A particle in a convex quadrilateral

The vertices are A(0, 0), B(2, 0), C(4, 1) and D(0, 1). Bound the lowest eigenvalue λ of the continuum −∇² with hard walls.

Bounds are rounded outwards (lower ones down, upper ones up), and mean energies are rounded up. Gaps and errors come from the printed bounds.

Each side has a linear function d that vanishes on it, and a point's distance from it is d/|∇d|.

side | function | length | value at (1, 1/2) | length/distance
AB | d₁ = y | 2 | 1/2 | 4
BC | d₂ = 2y + 2 − x | √5 | 2 | 5/2
CD | d₃ = 1 − y | 4 | 1/2 | 8
DA | d₄ = x | 1 | 1 | 1

The area is S = 3, the perimeter P = 9.2361, and the last column adds up to Q = 15.500. As d₁ + d₃ = 1, the inradius is R ≤ 1/(1 + 1) ≤ 0.5000. With j = 2.4048255… the first zero of J₀, the classical inequalities for convex regions give:

name | inequality | bound
Hersch | λ ≥ (π/2R)² | 9.869
Makai | λ ≥ (πP/4S)² | 5.846
Faber–Krahn | λ ≥ πj²/S | 6.056
Pólya–Szegő | λ ≤ j²Q/2S | 14.94
Pólya | λ ≤ (πP/2S)² | 23.39

Next, |∇ψ|² = (∂yψ)² + (∂xψ)². The longest chords in these directions are 1×(0, 1) (between D and A) and 4×(1, 0) (between D and C). On a chord t×v, the squared derivative along v costs at least π²/t², so λ ≥ π²(1 + 1/16) ≥ 10.48.

Barta's bound is the infimum of −∇²φ/φ for a positive φ. With φ = d₁ d₃ d₄^0.5 that ratio is

0.25/d₄² + 2/(d₁d₃).

Exact Bernstein coefficients on 44 triangles show it to be at least 8.01. At (2.9997, 0.5), where d = (0.5, 0.0003, 0.5, 2.9997), it is 8.028. This bound is below Hersch's.

Crouzeix–Raviart elements prove λ₂ ≥ 15.6, so Temple's bound is mean − variance/(15.6 − mean). The trial states are d₁d₂d₃d₄ times a polynomial. The mean energy and variance below belong to the polynomial that is best for Temple, and Rayleigh's upper bound has its own.

degree | terms | mean | variance | Temple | Rayleigh | gap/Rayleigh | time
0 | 1 | 15.58 | 274 | no bound | 15.58 | – | 6 ms
1 | 3 | 11.931 | 31.2 | 3.42 | 11.78 | 71% | 7 ms
2 | 6 | 11.90 | 14.39 | 8.01 | 11.66 | 31% | 9 ms
4 | 15 | 12.36 | 6.60 | 10.32 | 11.46 | 9.9% | 20 ms
6 | 28 | 12.70 | 4.71 | 11.07 | 11.43 | 3.1% | 30 ms
8 | 45 | 12.732 | 4.29 | 11.23 | 11.4132 | 1.6% | 40 ms

Lehmann–Goerisch with 546 quintic finite-element functions gives 11.40626 ≤ λ ≤ 11.40628. Measured from the latter, Temple's error at degree 8 is about 25 times Rayleigh's. At B, with 153.4°, ψ grows as r^1.17, but these polynomials as r².